Density-matrix bounds for chlorine peroxide (ClOOCl) as the O1–O2 bond stretches, (6e, 6o)

The model geometry is C2, with these bond lengths in Å: Cl1–O1, Cl2–O2 1.78; O1–O2 1.31. Angle: Cl1–O1–O2 112°. Dihedral: Cl1–O1–O2–Cl2 −83°. From there O1–O2 is set to r = 1.1, 1.31, 1.6, 1.9, 2.2, 2.6 and 3.3 Å, the pieces moving rigidly. At each point H is the Coulomb Hamiltonian of 6 electrons in the 6 natural orbitals of a ¹A CASSCF/cc-pVDZ solution, with 22 inner orbitals (11 a, 11 b) kept full. This finite model is defined by its integrals in double precision, and its lower bounds say nothing about the continuum.

Orbitals at 1.31 Å (C2 labels; main atomic weights):
1 (a): σ(O1–O2); O 2p 97%
2 (a): σ(Cl–O); O 2p 57%, Cl 3p 41%
3 (b): σ(Cl–O); O 2p 54%, Cl 3p 45%
4 (b): σ*(Cl–O); Cl 3p 49%, O 2p 40%
5 (a): σ*(Cl–O); Cl 3p 51%, O 2p 38%
6 (b): σ*(O1–O2); O 2p 81%, O 2s 11%

E(r) is H's lowest singlet eigenvalue, in millihartree (mEh) from −1068.470 hartree. The correlation energy will mean its depth below the restricted Hartree–Fock solution of H that is reached from Φ, the closed-shell determinant of these orbitals with most weight in that state. How do the lower bounds hold up along this path, and do MP2 or coupled cluster fall below them?

Energy bounds are rounded outwards (lower ones down, upper ones up), and MP2, CCSD and CCSD(T) energies towards E. The bounds' gaps, and the percentages that follow, come from the printed numbers.

⟨H⟩ is linear in the one- and two-electron density matrices (the moments), so its minimum under conditions that every state obeys is a lower bound, here certified in interval arithmetic. The minimizing moments are called the optimum. With annihilators a, occupations n = a†a and their total N, ⟨B†B⟩ ≥ 0 for any linear combination B of monomials aa (D), a†a† (Q) or a†a (G). For aaa (T1) or a†aa (T2), the three-electron terms cancel in ⟨B†B + BB†⟩ ≥ 0. The moments are spin-invariant, and obey the sum rules ⟨X(N − 6)⟩ = ⟨XS_z⟩ = 0 for X = 1 or a†a.

Full CI gives the trial state Ψ (¹A), which is numerically exact, so the gaps below are the lower bounds' own slack.
r | natural occupations | weight of Φ | correlation energy | E ≤
1.1 Å | 1.98 1.92 1.91 0.09 0.08 0.02 | 0.91 | 109 | −51.577
1.31 Å | 1.96 1.92 1.92 0.08 0.08 0.04 | 0.90 | 131 | −131.126
1.6 Å | 1.92 1.91 1.86 0.14 0.08 0.08 | 0.85 | 168 | −133.275
1.9 Å | 1.91 1.91 1.65 0.35 0.09 0.09 | 0.75 | 219 | −117.845
2.2 Å | 1.90 1.90 1.42 0.58 0.10 0.10 | 0.64 | 273 | −108.837
2.6 Å | 1.90 1.90 1.20 0.80 0.10 0.10 | 0.54 | 333 | −104.359
3.3 Å | 1.90 1.90 1.04 0.96 0.10 0.10 | 0.47 | 395 | −102.973

Lower bounds, with each gap as a share of the correlation energy:
r | DQ | DQG | DQG+T1 | DQG+T1+T2
1.1 Å | −305 (232%) | −55.99 (4.0%) | −52.848 (1.2%) | −51.797 (0.20%)
1.31 Å | −592 (352%) | −137.54 (4.9%) | −133.31 (1.7%) | −131.652 (0.40%)
1.6 Å | −1019 (527%) | −142.89 (5.7%) | −137.29 (2.4%) | −134.376 (0.66%)
1.9 Å | −1225 (506%) | −128.30 (4.8%) | −122.35 (2.1%) | −118.789 (0.43%)
2.2 Å | −1349 (454%) | −117.93 (3.3%) | −111.25 (0.88%) | −109.290 (0.17%)
2.6 Å | −1469 (410%) | −111.42 (2.1%) | −105.106 (0.22%) | −104.477 (0.035%)
3.3 Å | −1625 (385%) | −107.69 (1.2%) | −103.031 (0.015%) | −102.981 (0.0020%)
mean seconds | 0.04 | 0.07 | 0.1 | 0.6

Next is the DQG optimum, uncertified. An eigenvalue is the least value of a condition's mean square over B with coefficients of norm 1 (– if above −10⁻⁵).
r | DQG gap | largest difference from Ψ's occupations | T1 eigenvalue | T2 eigenvalue | gap closed by T1
1.1 Å | 4.413 | 0.0028 | −0.0038 | −0.0060 | 71%
1.31 Å | 6.414 | 0.0062 | −0.0064 | −0.011 | 66%
1.6 Å | 9.615 | 0.015 | −0.010 | −0.019 | 58%
1.9 Å | 10.455 | 0.0088 | −0.014 | −0.025 | 57%
2.2 Å | 9.093 | 0.017 | −0.018 | −0.029 | 73%
2.6 Å | 7.061 | 0.041 | −0.022 | −0.033 | 89%
3.3 Å | 4.717 | 0.042 | −0.026 | −0.036 | 99%

At 1.31 Å, Ψ has the leading weights |222000⟩ 0.901, |211110⟩ 0.035, |022002⟩ 0.013 (digits are occupations of that point's natural orbitals, in order). The DQG optimum violates T2, for example on orbitals 1 [σ(O1–O2)], 2 [σ(Cl–O)], 4 [σ*(Cl–O)] and 6 [σ*(O1–O2)]. Take B₁ = a†₂↓a₄↑a₁↑ and B₂ = a†₁↓a₆↑a₁↑ (braces are anticommutators).
rounded mean of | Ψ | DQG
{B₁†, B₁} = n₁↑(1−n₂↓)n₄↑ + (1−n₁↑)n₂↓(1−n₄↑) = n₂↓ − n₁↑n₂↓ + n₁↑n₄↑ − n₂↓n₄↑ | 0.0349 | 0.0265
{B₂†, B₂} = n₁↑(1−n₁↓)n₆↑ + (1−n₁↑)n₁↓(1−n₆↑) | 0.0014 | 0.0004
{B₁†, B₂} = −[n₁↑ + (1−n₁↑)]a†₁↓a†₄↑a₆↑a₂↓ = −a†₁↓a†₄↑a₆↑a₂↓ | −0.0051 | −0.0109
In the last column the cross term's size exceeds the Cauchy–Schwarz limit √(0.0265×0.0004) = 0.0033. For B = B₁ + 2B₂, ⟨B†B + BB†⟩ = 0.0265 + 4×0.0004 − 4×0.0109 = −0.0155, against 0.0201 in Ψ. Alone, this 2×2 block gives E ≥ −137.22, closing 5.0% of the gap.

That optimum also violates T1, for example on orbitals 1 [σ(O1–O2)], 2 [σ(Cl–O)], 4 [σ*(Cl–O)] and 6 [σ*(O1–O2)]. Take B₁ = a₆↓a₆↑a₂↑ and B₂ = a₆↑a₄↓a₁↑.
rounded mean of | Ψ | DQG
{B₁†, B₁} = n₂↑n₆↑n₆↓ + (1−n₂↑)(1−n₆↑)(1−n₆↓) = 1 − n₂↑ − n₆↑ − n₆↓ + n₂↑n₆↑ + n₂↑n₆↓ + n₆↑n₆↓ | 0.0496 | 0.0444
{B₂†, B₂} = n₁↑n₄↓n₆↑ + (1−n₁↑)(1−n₄↓)(1−n₆↑) | 0.0023 | 0.0002
{B₁†, B₂} = −[n₆↑ + (1−n₆↑)]a†₂↑a†₆↓a₄↓a₁↑ = −a†₂↑a†₆↓a₄↓a₁↑ | −0.0051 | −0.0109
In the last column the cross term's size exceeds the Cauchy–Schwarz limit √(0.0444×0.0002) = 0.0030. For B = B₁ + 3B₂, ⟨B†B + BB†⟩ = 0.0444 + 9×0.0002 − 6×0.0109 = −0.0192, against 0.0397 in Ψ. Alone, this 2×2 block gives E ≥ −137.46, closing 1.2% of the gap.

At 1.9 Å, where the DQG gap is largest in mEh, Ψ has the leading weights |222000⟩ 0.753, |220200⟩ 0.148, |112011⟩ 0.031. The DQG optimum violates T2, for example on orbitals 2 [σ(Cl–O)], 3 [σ(O1–O2)], 4 [σ*(O1–O2)] and 5 [σ*(Cl–O)]. Take B₁ = a†₂↓a₅↑a₃↑ and B₂ = a†₃↓a₄↑a₃↑.
rounded mean of | Ψ | DQG
{B₁†, B₁} = (1−n₂↓)n₃↑n₅↑ + n₂↓(1−n₃↑)(1−n₅↑) = n₂↓ − n₂↓n₃↑ − n₂↓n₅↑ + n₃↑n₅↑ | 0.174 | 0.166
{B₂†, B₂} = n₃↑(1−n₃↓)n₄↑ + (1−n₃↑)n₃↓(1−n₄↑) | 0.007 | 0.002
{B₁†, B₂} = −[n₃↑ + (1−n₃↑)]a†₃↓a†₅↑a₄↑a₂↓ = −a†₃↓a†₅↑a₄↑a₂↓ | 0.024 | 0.037
In the last column the cross term's size exceeds the Cauchy–Schwarz limit √(0.166×0.002) = 0.018. For B = B₁ − 3B₂, ⟨B†B + BB†⟩ = 0.166 + 9×0.002 − 6×0.037 = −0.038, against 0.093 in Ψ. Alone, this 2×2 block gives E ≥ −127.97, closing 3.2% of the gap.

That optimum also violates T1, for example on orbitals 2 [σ(Cl–O)], 3 [σ(O1–O2)], 4 [σ*(O1–O2)] and 5 [σ*(Cl–O)]. Take B₁ = a₅↑a₃↓a₃↑ and B₂ = a₄↑a₃↑a₂↓.
rounded mean of | Ψ | DQG
{B₁†, B₁} = n₃↑n₃↓n₅↑ + (1−n₃↑)(1−n₃↓)(1−n₅↑) = 1 − n₃↑ − n₃↓ − n₅↑ + n₃↑n₃↓ + n₃↑n₅↑ + n₃↓n₅↑ | 0.189 | 0.185
{B₂†, B₂} = n₂↓n₃↑n₄↑ + (1−n₂↓)(1−n₃↑)(1−n₄↑) | 0.006 | 0.002
{B₁†, B₂} = −[n₃↑ + (1−n₃↑)]a†₃↓a†₅↑a₄↑a₂↓ = −a†₃↓a†₅↑a₄↑a₂↓ | 0.024 | 0.037
In the last column the cross term's size exceeds the Cauchy–Schwarz limit √(0.185×0.002) = 0.019. For B = B₁ − 4B₂, ⟨B†B + BB†⟩ = 0.185 + 16×0.002 − 8×0.037 = −0.079, against 0.093 in Ψ. Alone, this 2×2 block gives E ≥ −128.10, closing 1.9% of the gap.

At 3.3 Å, Ψ has the leading weights |222000⟩ 0.466, |220200⟩ 0.430, |112011⟩ 0.022. The DQG optimum violates T2, for example on orbitals 3 [σ(O1–O2)], 4 [σ*(O1–O2)] and 5, 6 [σ*(Cl–O)]. Take B₁ = a†₅↓a₆↑a₃↑, B₂ = a†₆↓a₅↑a₃↑ and B₃ = a†₃↓a₄↑a₃↑.
rounded mean of | Ψ | DQG
{B₁†, B₁} = n₃↑(1−n₅↓)n₆↑ + (1−n₃↑)n₅↓(1−n₆↑) = n₅↓ − n₃↑n₅↓ + n₃↑n₆↑ − n₅↓n₆↑ | 0.023 | 0.030
{B₂†, B₂} = n₃↑n₅↑(1−n₆↓) + (1−n₃↑)(1−n₅↑)n₆↓ | 0.023 | 0.017
{B₃†, B₃} = n₃↑(1−n₃↓)n₄↑ + (1−n₃↑)n₃↓(1−n₄↑) | 0.011 | 0.011
{B₁†, B₂} = −[n₃↑ + (1−n₃↑)]a†₆↑a†₆↓a₅↓a₅↑ = −a†₆↑a†₆↓a₅↓a₅↑ | −0.021 | −0.024
{B₁†, B₃} = [n₃↑ + (1−n₃↑)]a†₃↓a†₆↑a₅↓a₄↑ = a†₃↓a†₆↑a₅↓a₄↑ | 0.000 | 0.015
{B₂†, B₃} = [n₃↑ + (1−n₃↑)]a†₃↓a†₅↑a₆↓a₄↑ = a†₃↓a†₅↑a₆↓a₄↑ | 0.000 | 0.010
For B = B₁ + B₂ − B₃, the last column gives ⟨B†B + BB†⟩ = 0.030 + 0.017 + 0.011 − 2×0.024 − 2×0.015 − 2×0.010 = −0.040, against 0.015 in Ψ. Alone, this 3×3 block, the better of two tried, gives E ≥ −107.52, closing 3.6% of the gap.

MP2, CCSD (iterated from the CISD amplitudes) and CCSD(T) are floating-point values for the same H, on the restricted Hartree–Fock solution that Φ relaxes to. A value below a lower bound is marked with the first rung that shows it. Unmarked values lie above E.
r | HOMO–LUMO gap (hartree) | MP2 | CCSD | CCSD(T)
1.1 Å | 0.73 | −17.5 | −51.21 | −51.36
1.31 Å | 0.78 | −94.0 | −130.39 | −130.68
1.6 Å | 0.71 | −87.6 | −131.45 | −132.08
1.9 Å | 0.49 | −57.7 | −115.5 | −116.36
2.2 Å | 0.36 | −39.3 | −107.33 | −108.25
2.6 Å | 0.26 | −46.4 | −104.72 < DQG+T1+T2 | −105.32 < DQG+T1
3.3 Å | 0.17 | −126.7 < DQG | −105.2 < DQG+T1 | −105.4 < DQG+T1
CCSD is below this H's exact energy at 2.6 Å and 3.3 Å, at 3.3 Å by at least −102.981 − (−105.2) = 2.219 mEh (0.56% of the correlation energy). CCSD(T) is below this H's exact energy at 2.6 Å and 3.3 Å, at 3.3 Å by at least −102.981 − (−105.4) = 2.419 mEh (0.61% of the correlation energy). MP2 is below this H's exact energy at 3.3 Å, by at least −102.981 − (−126.7) = 23.719 mEh (6.0% of the correlation energy).

One point's lower bound and another's upper bound enclose E(3.3 Å) − E(1.6 Å), which the trial energies put at 30.302.
conditions | at least | at most | width over that
DQG | −107.69 − (−133.275) = 25.585 | −102.973 − (−142.89) = 39.917 | 47%
DQG+T1 | −103.031 − (−133.275) = 30.244 | −102.973 − (−137.29) = 34.317 | 13%
DQG+T1+T2 | −102.981 − (−133.275) = 30.294 | −102.973 − (−134.376) = 31.403 | 3.7%
DQG+T1+T2 proves that 1.6 Å is the lowest of these points in this orbital space, whereas DQG+T1 cannot rule out 1.31 Å. That order need not hold for the real molecule.